Choosing moments to bound the energy of a seven-site cluster with 12 bonds in the Hubbard model

The seven sites have one orbital each, and the 12 bonds are 1–2–3–4–5–6, 1–3, 1–4, 1–5, 1–7, 2–5, 3–6 and 4–7. The Hamiltonian is H = −t Σ hᵢⱼ + U Σ nᵢ↑nᵢ↓, where hᵢⱼ = Σσ (c†ᵢσ cⱼσ + h.c.) hops along a bond. Here t = −1 and U = 12, so energies are in units of |t|.

E₀ is the lowest energy of this finite lattice model with six electrons. Which of 12 families of constraints raise a lower bound on it most?

Bounds are rounded outwards (lower ones down, upper ones up), and in the table of candidates, shares between 1.5% and 2% are rounded down. Unless stated otherwise, gaps and percentages come from the printed numbers.

The one-electron levels are −2.5892, −1.4793, −0.7592, 0, 0.1982, 0.9407 and 3.6888, so six free electrons close a shell below a gap of 0.7592, at a total of −9.66. With the interaction, the best determinant found, with Sᶻ = 1, gives E₀ ≤ −3.8277, and a Lanczos vector of spin 0 over 1225 determinants gives E₀ ≤ −4.1858. Their difference, 0.3581, serves as the correlation energy.

A ground state makes the matrix ⟨A†B⟩ positive semidefinite for A, B in any list of operators, and has ⟨A†(Σnᵢ − 6)⟩ = 0, so the least ⟨H⟩ under these conditions is a lower bound. The first list has 1, cᵢσ, nᵢ, nᵢ↑nᵢ↓, cᵢ↑cᵢ↓, the spins Sᵢ and their adjoints. Averaging over spin rotations and the symmetry (3↔5) leaves 123 unknown moments, and the bound is −9.4025. No state has the optimal moments found. They make site 1 empty, single and double with probabilities p₀ = 0.000, p₁ = 1.000 and p₂ = 0.000, for which Cauchy–Schwarz limits √(⟨h₁₂⟩² + ⟨h₁₃⟩² + ⟨h₁₄⟩² + ⟨h₁₅⟩² + ⟨h₁₇⟩²) to √(8p₁)(√p₀ + √p₂) = 0.00, yet they have √(1.442² + 0.483² + 0.426² + 0.483² + 0.813²) = 1.84.

At site 2 the equations of motion are
  [c₂↑, H] = c₁↑ + c₃↑ + c₅↑ + 12n₂↓c₂↑,
  [n₂↓c₂↑, H] = 12n₂↓c₂↑ + (n₂↓c₁↑ − S⁻₂c₁↓ + c†₁↓c₂↑c₂↓) + (n₂↓c₃↑ − S⁻₂c₃↓ + c†₃↓c₂↑c₂↓) + (n₂↓c₅↑ − S⁻₂c₅↓ + c†₅↓c₂↑c₂↓).
They suggest some of these 12 candidates, each taken together with adjoints, spin-rotated images and i ↔ j:
- Hubbard operators: nᵢ↓cᵢ↑ on the 7 sites
- spin-flip hops: c†ᵢ↑cⱼ↓ on the 12 bonds
- singlet pairs: cᵢ↑cⱼ↓ − cᵢ↓cⱼ↑ on the 12 bonds
- spin-dressed electrons: Sᶻᵢcⱼ↑ + S⁻ᵢcⱼ↓ on the 12 bonds
- charge-dressed electrons: nᵢcⱼ↑ on the 12 bonds
- pair-dressed holes: c†ⱼ↓cᵢ↑cᵢ↓ on the 12 bonds
- spin-3/2 operators: S⁺ᵢcⱼ↓ on the 12 bonds
- distant spin dressings: Sᶻᵢcₖ↑ + S⁻ᵢcₖ↓ on the 8 pairs i, k two bonds apart
- distant charge dressings: nᵢcₖ↑ on the 8 pairs i, k two bonds apart
- two-site density matrices: ρ ⪰ 0 on the 12 bonds
- three-site density matrices: ρ ⪰ 0 on the 23 connected triples
- stationarity conditions: ⟨[H, A†B]⟩ = 0, true of any eigenstate, for A and B of the form cᵢ↑ or nᵢ↓cᵢ↑

Each round tries every candidate left. The table gives the share of the remaining gap that it closes, and the best is kept. A row ends when its family is kept. We stop after six rounds. Figures for sets whose bounds aren't printed use unrounded values.

candidate | round 1 | round 2 | round 3 | round 4 | round 5 | round 6
Hubbard operators | 66% | 55%
spin-flip hops | 0.1% | 15% | 1% | <0.1% | 0% | 0%
singlet pairs | 27% | 14% | 0.4% | 0.2% | 0.2% | <0.1%
spin-dressed electrons | 0% | 33% | 38%
charge-dressed electrons | 21% | 5% | 4% | 7% | 10%
pair-dressed holes | 30% | 11% | 4% | 6% | 7% | 9%
spin-3/2 operators | 0% | 13% | 3% | 1% | 0.3% | 0.2%
distant spin dressings | 0% | 9% | 13% | 19%
distant charge dressings | 6% | 0.3% | 1.7% | 3% | 5% | 9%
two-site density matrices | 36% | 0% | 0% | 0% | 0% | 0%
three-site density matrices | 68%
stationarity conditions | 0% | 9% | 8% | 3% | 4% | 3%

round | added | moments | largest block | seconds for the kept set | E₀ ≥ | gap/correlation energy
1 | three-site density matrices | 1083 | 12 | 1.1 | −5.8368 | 461%
2 | Hubbard operators | 1086 | 12 | 1.2 | −4.9356 | 209%
3 | spin-dressed electrons | 1182 | 28 | 1.0 | −4.6539 | 131%
4 | distant spin dressings | 1428 | 41 | 1.6 | −4.5660 | 106%
5 | charge-dressed electrons | 1723 | 57 | 4.1 | −4.5297 | 96%
6 | pair-dressed holes | 2125 | 73 | 6.3 | −4.4978 | 87%

The spin-dressed electrons work together with the three-site density matrices: they raise the bound by under 0.001 in round 1, but by 0.543 in round 2. Once the three-site density matrices are in, the gain from two-site density matrices falls from 1.892 to under 0.001. Leaving one family out of the final set multiplies its gap by 1.18 (three-site density matrices), 2.4 (Hubbard operators), 1.84 (spin-dressed electrons), 1.28 (distant spin dressings), 1.13 (charge-dressed electrons) and 1.10 (pair-dressed holes).

Here are some uncertified moments of the optima found, beside the symmetry-averaged trial state's.

moment | round 1 | round 2 | round 6 | trial state
⟨n₁⟩ | 0.842 | 0.811 | 0.797 | 0.770
⟨n₂⟩ | 0.860 | 0.866 | 0.850 | 0.833
⟨n₃⟩ | 0.840 | 0.834 | 0.851 | 0.889
⟨n₄⟩ | 0.853 | 0.832 | 0.826 | 0.800
⟨n₆⟩ | 0.873 | 0.922 | 0.930 | 0.960
⟨n₁↑n₁↓⟩ | 0.017 | 0.016 | 0.015 | 0.021
⟨n₂↑n₂↓⟩ | 0.014 | 0.012 | 0.007 | 0.007
⟨n₃↑n₃↓⟩ | 0.027 | 0.014 | 0.013 | 0.017
⟨n₄↑n₄↓⟩ | 0.022 | 0.013 | 0.009 | 0.008
⟨n₆↑n₆↓⟩ | 0.017 | 0.010 | 0.010 | 0.011
⟨h₁₂⟩ | −0.445 | −0.565 | −0.528 | −0.626
⟨h₁₃⟩ | −0.595 | −0.429 | −0.413 | −0.387
⟨h₁₄⟩ | −0.422 | −0.420 | −0.420 | −0.482
⟨h₁₇⟩ | −0.556 | −0.571 | −0.554 | −0.595
⟨h₂₃⟩ | −0.664 | −0.507 | −0.413 | −0.334
⟨S₁·S₂⟩ | 0.028 | −0.210 | −0.127 | −0.239
⟨S₁·S₃⟩ | −0.091 | 0.063 | 0.029 | 0.038
⟨S₁·S₄⟩ | 0.065 | 0.059 | 0.065 | 0.011
⟨S₁·S₇⟩ | −0.167 | −0.247 | −0.208 | −0.198

The mean occupations per one-electron orbital, each rounded on its own, are:

level | round 1 | round 2 | round 6 | trial state
−2.5892 | 1.957 | 1.548 | 1.443 | 1.439
−1.4793 | 1.258 | 1.343 | 1.298 | 1.373
−0.7592 | 1.286 | 1.130 | 1.080 | 0.928
0.0000 | 0.595 | 0.784 | 0.872 | 1.000
0.1982 | 0.788 | 0.678 | 0.714 | 0.633
0.9407 | 0.056 | 0.426 | 0.454 | 0.431
3.6888 | 0.060 | 0.091 | 0.139 | 0.196

With the multipliers checked in interval arithmetic, the families kept give −4.4978 ≤ E₀ ≤ −4.1858. For other values of U, here is the bracket with the first list and Hubbard operators, and the share of it that one more family closes.

U | −8 | −2 | 1 | 2 | 4 | 8 | 16
E₀ ≤ | −27.145 | −12.970 | −8.321 | −7.207 | −5.769 | −4.668 | −3.989
E₀ ≥ | −28.122 | −13.286 | −8.463 | −7.765 | −7.007 | −6.293 | −5.748
spin-flip hops | 0% | 0% | 0% | 0% | 0% | 0% | 0%
singlet pairs | 0% | 0% | 0% | 0% | 0% | 0% | 0%
spin-dressed electrons | 14% | 34% | 65% | 62% | 55% | 60% | 63%
charge-dressed electrons | 48% | 42% | 34% | 18% | 15% | 19% | 28%
pair-dressed holes | 22% | 17% | 14% | 7% | 4% | 3% | 2%
spin-3/2 operators | 0% | 0% | 0% | 0% | 0% | 0% | 0%
distant spin dressings | 10% | 33% | 50% | 45% | 41% | 36% | 28%
distant charge dressings | 12% | 33% | 28% | 13% | 10% | 9% | 9%
two-site density matrices | 6% | 3% | 2% | 8% | 10% | 19% | 38%
three-site density matrices | 53% | 45% | 42% | 49% | 49% | 55% | 62%
stationarity conditions | 1% | 1% | 2% | 2% | 1% | 1% | 1%